The one-dimensional soft-Coulomb model of [He–H–H–He]²⁺

Four electrons on a continuous line repel by w(r) = 1/√(r² + 2.25), in atomic units. Fixed nuclei of charges 2, 1, 1 and 2 at x = −4.25, −0.25, 2.25 and 4.25 attract each with v(x) = −2/√((x + 4.25)² + 2.25) − 1/√((x + 0.25)² + 2.25) − 1/√((x − 2.25)² + 2.25) − 2/√((x − 4.25)² + 2.25). E is the lowest singlet, and E′ the lowest triplet. Nuclear repulsion is not included.

Bounds, including those on v and orbital energies, are rounded outwards (lower ones down, upper ones up). Gaps come from the printed numbers.

Cutting the line at ±13 with Neumann conditions can only lower E, and v ≥ −0.508 outside. With one, two, three or four electrons out there, their repulsion dropped and the rest bounded as below, the energy is at least −4.970 − 0.508 = −5.478, −3.614 − 2 × 0.508 = −4.630, −2.021 − 3 × 0.508 = −3.545 or −4 × 0.508 = −2.032. So a lower bound for |x| < 13 holds on the whole line, up to −5.478.

At the nuclei, v(−4.25) = −4/3 − 1/√18.25 − 1/√44.5 − 2/√74.5 = −1.949, v(−0.25) = −2/√18.25 − 2/3 − 1/√8.5 − 2/√22.5 = −1.899, v(2.25) = −2/√44.5 − 1/√8.5 − 2/3 − 2/√6.25 = −2.109 and v(4.25) = −2/√74.5 − 1/√22.5 − 1/√6.25 − 4/3 = −2.176. Inside the cuts, orbitals 1 to 6 have energies of at least −2.021, −1.776, −1.674, −1.458, −1.222, −1.023. Dropping w gives E ≥ −2 × 2.021 − 2 × 1.776 = −7.594.

A preliminary trial state gives E ≤ −5.92. Bazley's inequality w ≥ P[P(w + c)⁻¹P]⁻¹P − c holds for any projection P and shift c > 0. If P keeps the orbital products with energy under the cutoff −5.92 + 6c, all others stay at or above −5.92, and a finite matrix gives the bound. Projected singly, the pairs in the orbitals (1,1,2,2), even or odd under exchange, would trade means for harmonic means:
pair | number | ⟨w⟩ | 1/⟨1/(w + 0.05)⟩ − 0.05
(1,1) even | 1 | 0.496 | 0.454
(1,2) odd | 3 | 0.297 − 0.044 ≈ 0.253 | 0.220
(1,2) even | 1 | 0.297 + 0.044 ≈ 0.341 | 0.264
(2,2) even | 1 | 0.364 | 0.286
First order is about −7.594 + 0.496 + 3 × 0.253 + 0.341 + 0.364 ≈ −5.634. The cutoff −5.62 keeps 182 singlets and gives −5.928. The best trial state's main configurations in the first eight orbitals have these uncertified weights.
orbitals | energy | in that matrix's lowest state | in the best trial state
(1,1,2,2) | −2 × 2.021 − 2 × 1.776 = −7.594 | 0.4534 | 0.4529
(1,1,2,3) | −2 × 2.021 − 1.776 − 1.674 = −7.492 | 0.3981 | 0.3971
(1,1,2,4) | −2 × 2.021 − 1.776 − 1.458 = −7.276 | 0.0385 | 0.0382
(1,2,2,3) | −2.021 − 2 × 1.776 − 1.674 = −7.247 | 0.0307 | 0.0300
(1,2,3,4) | −2.021 − 1.776 − 1.674 − 1.458 = −6.929 | 0.0098 | 0.0099
(1,1,2,5) | −2 × 2.021 − 1.776 − 1.222 = −7.040 | 0.0093 | 0.0092
(1,1,2,6) | −2 × 2.021 − 1.776 − 1.023 = −6.841 | 0.0083 | 0.0085
all others | – | 0.0519 | 0.0542

Rayleigh–Ritz with walls at ±13 gives upper bounds, and gaps are relative to w's effect, 1.67.
c | cutoff | Neumann states | lower | upper | gap | time
0.05 | −5.62 | 182 | −5.9271 | −5.9241 | 0.18% | 80 ms
0.15 | −5.02 | 443 | −5.92560 | −5.92460 | 0.060% | 0.16 s
0.3 | −4.12 | 1268 | −5.92503 | −5.92473 | 0.018% | 0.85 s
So −5.92503 ≤ E ≤ −5.92473. Removing electrons in turn (the least spin is lowest, by Lieb–Mattis) leaves [He–H–H–He]³⁺ in [−4.96948, −4.96934], costing 0.95525 to 0.95569, then [He–H–H–He]⁴⁺ in [−3.61321, −3.61320], costing 1.35613 to 1.35628, then [He–H–H–He]⁵⁺ in [−2.02013, −2.02012], costing 1.59307 to 1.59309.

The same method encloses the other state.
state | bound without w (inside the cuts) | main orbitals and weight | lower | upper | minus E
lowest triplet | −7.492 | (1,1,2,3), 75% | −5.84947 | −5.84875 | [0.07526, 0.07628]

Moving the four nuclei gives:
spacings | nuclear repulsion | that plus E | E′ − E
3, 1.5, 1 | 3.9864 | [−2.90827, −2.90739] | [0.17246, 0.17453]
3.5, 2, 1.5 | 3.3028 | [−3.06117, −3.06043] | [0.11514, 0.11674]
4, 2.5, 2 | 2.796039 | [−3.12900, −3.12869] | [0.07526, 0.07628]
4.5, 3, 2.5 | 2.4137 | [−3.15122, −3.15031] | [0.04727, 0.04988]
5.5, 4, 3.5 | 1.8852 | [−3.1367, −3.1352] | [0.0178, 0.0218]
So along this path the total has a local minimum between (4, 2.5, 2) and (5.5, 4, 3.5).